Quantum bond vibrations in the dianion of anthracene, C₁₄H₁₀²⁻

In a Su–Schrieffer–Heeger model without Coulomb terms, 16 π electrons in all, each of spin ½, move on 14 carbon atoms, bonded along 1–2–3–4–5–6–7–8–9–10–11–12–13–14–1, 4–13, 6–11. The one-electron matrix h has −t on each of the 16 bonds, and each t is the coordinate of its own untruncated oscillator, with the potential (t − 1)²/κ and the quantum ω. In units of an unstrained bond's hopping, κ = 0.4 and ω = 0.05. Enclose the ground energy E, counted from the free oscillators' zero-point energy.

Bounds are rounded outwards (lower ones down, upper ones up), and both terms of a bond's energy are rounded so as to lower it. The tables' gaps come from the printed numbers.

At t = 1, det(x + h) = (x − 1)²(x + 1)²(x − 2)(x + 2)(x² − 2x − 1)(x² + 2x − 1)(x² − 2)². The occupied Hückel levels are −2.414, −2.000, −1.414, −1.414, −1.000, −1.000, −0.414, 0.414, which before rounding give −18.485. A Lewis structure that doubles 1–14, 2–3, 4–13, 5–6, 7–8, 9–10, at t = 1.4, gives E ≤ −6·2.4 = −14.4.

At any geometry the electrons' energy is at least −tr|X| + 2μ, with X = h − μ, and tr|X| ≤ tr(A + XA⁻¹X)/2 for every matrix A > 0. That is quadratic in the t's, so H lies above a set of softened harmonic oscillators. For μ = 0 and a diagonal A, each atom adds −A/2. A bond gains −ct², with c the mean of 1/A on its two atoms, and its ground energy is −c/(1 − κc) + (ω/2)(√(1 − κc) − 1).
A = 1.9, as in McClelland's bound, gives E ≥ −14·0.95 − 16(0.6667 + 0.0028) = −24.012. Better, take A = 1.8 on the ten atoms with two bonds and 2.2 on the four atoms with three bonds:
six bonds of type 2–2: c = 5/9, 1 − κc = 7/9, energy −0.7143 − 0.003
eight bonds of type 2–3: c = 50/99, 1 − κc = 79/99, energy −0.633 − 0.0027
two bonds of type 3–3: c = 5/11, 1 − κc = 9/11, energy −0.5556 − 0.0024
So E ≥ −(10·1.8 + 4·2.2)/2 − 6·0.7173 − 8·0.6357 − 2·0.558 = −23.9054.

From above, relaxing the bonds to t = 1 + κp, with p the bond order, moves the levels to −2.95, −2.48, −1.76, −1.74, −1.24, −1.24, −0.50, 0.50, at an elastic cost of 2.158. From the unrounded levels, that determinant gives E ≤ −20.641, and mixing in states with one phonon and one electron–hole pair gives E ≤ −20.663 (30 ms). The unrounded levels' HOMO–LUMO gap goes from 0.586 to 0.740. The tables give upper minus lower bound relative to the upper bound's gain over Hückel, here 2.178. The choice A = |X|, with μ at the Fermi level, makes the inequality exact at one geometry. At the relaxed one its diagonal is 1.70, 1.70, 1.65, 1.98, 1.61, 1.98, 1.65, 1.70, 1.70, 1.65, 1.98, 1.61, 1.98, 1.65. The first two rows are worked above, and each later bound is a separate certificate with a full matrix A.
A | E ≥ | gap
a number | −24.012 | 154%
by number of bonds | −23.9054 | 149%
|X| with every t ≈ 1.23 | −20.746 | 3.8%
|X| at the relaxed geometry | −20.735 | 3.3%
optimized (50 ms) | −20.730 | 3.1%

At the relaxed geometry the comparison potential touches the true one and is convex, so for classical nuclei that geometry is the global minimum (to 10⁻⁶ in energy). The optimized A leaves frequencies of 0.69, 0.70, 0.70, 0.72, 0.73, 0.75, 0.76, 0.78, 0.79, 0.80, 0.83, 0.84, 0.84, 0.85, 0.86, 0.88 times ω. Against the determinant it loses 0.089, 1.6% of that in the potential's minimum and 98.4% in zero-point energy, while the phonon admixture gains 0.022. Uncertified:
bonds | Hückel p | relaxed t | mean t in the lower bound
1–2, 8–9 | 0.68 | 1.28 | 1.27
1–14, 2–3, 7–8, 9–10 | 0.60 | 1.24 | 1.24
3–4, 6–7, 10–11, 13–14 | 0.59 | 1.24 | 1.24
4–5, 5–6, 11–12, 12–13 | 0.53 | 1.21 | 1.21
4–13, 6–11 | 0.50 | 1.20 | 1.20

one change | range of relaxed t | E ≥, relaxed A | E ≥, optimized A | E ≤ | gap
ω = 0.03 | as above | −20.698 | −20.695 | −20.654 | 1.9%
ω = 0.3 | as above | −21.199 | −21.137 | −20.751 | 17%
ω = 0.5 | as above | −21.571 | −21.434 | −20.807 | 27%
ω = 1 | as above | −22.501 | −22.107 | −20.913 | 49%
κ = 0.1 | 1.05 to 1.07 | −19.049 | −19.048 | −19.030 | 3.3%
κ = 0.2 | 1.10 to 1.14 | −19.612 | −19.610 | −19.574 | 3.3%
κ = 0.3 | 1.15 to 1.21 | −20.174 | −20.170 | −20.119 | 3.1%
κ = 1.2 | 1.57 to 1.86 | unstable | −25.215 | −25.009 | 3.2%
κ = 1.5 | 1.70 to 2.08 | unstable | −26.953 | −26.640 | 3.8%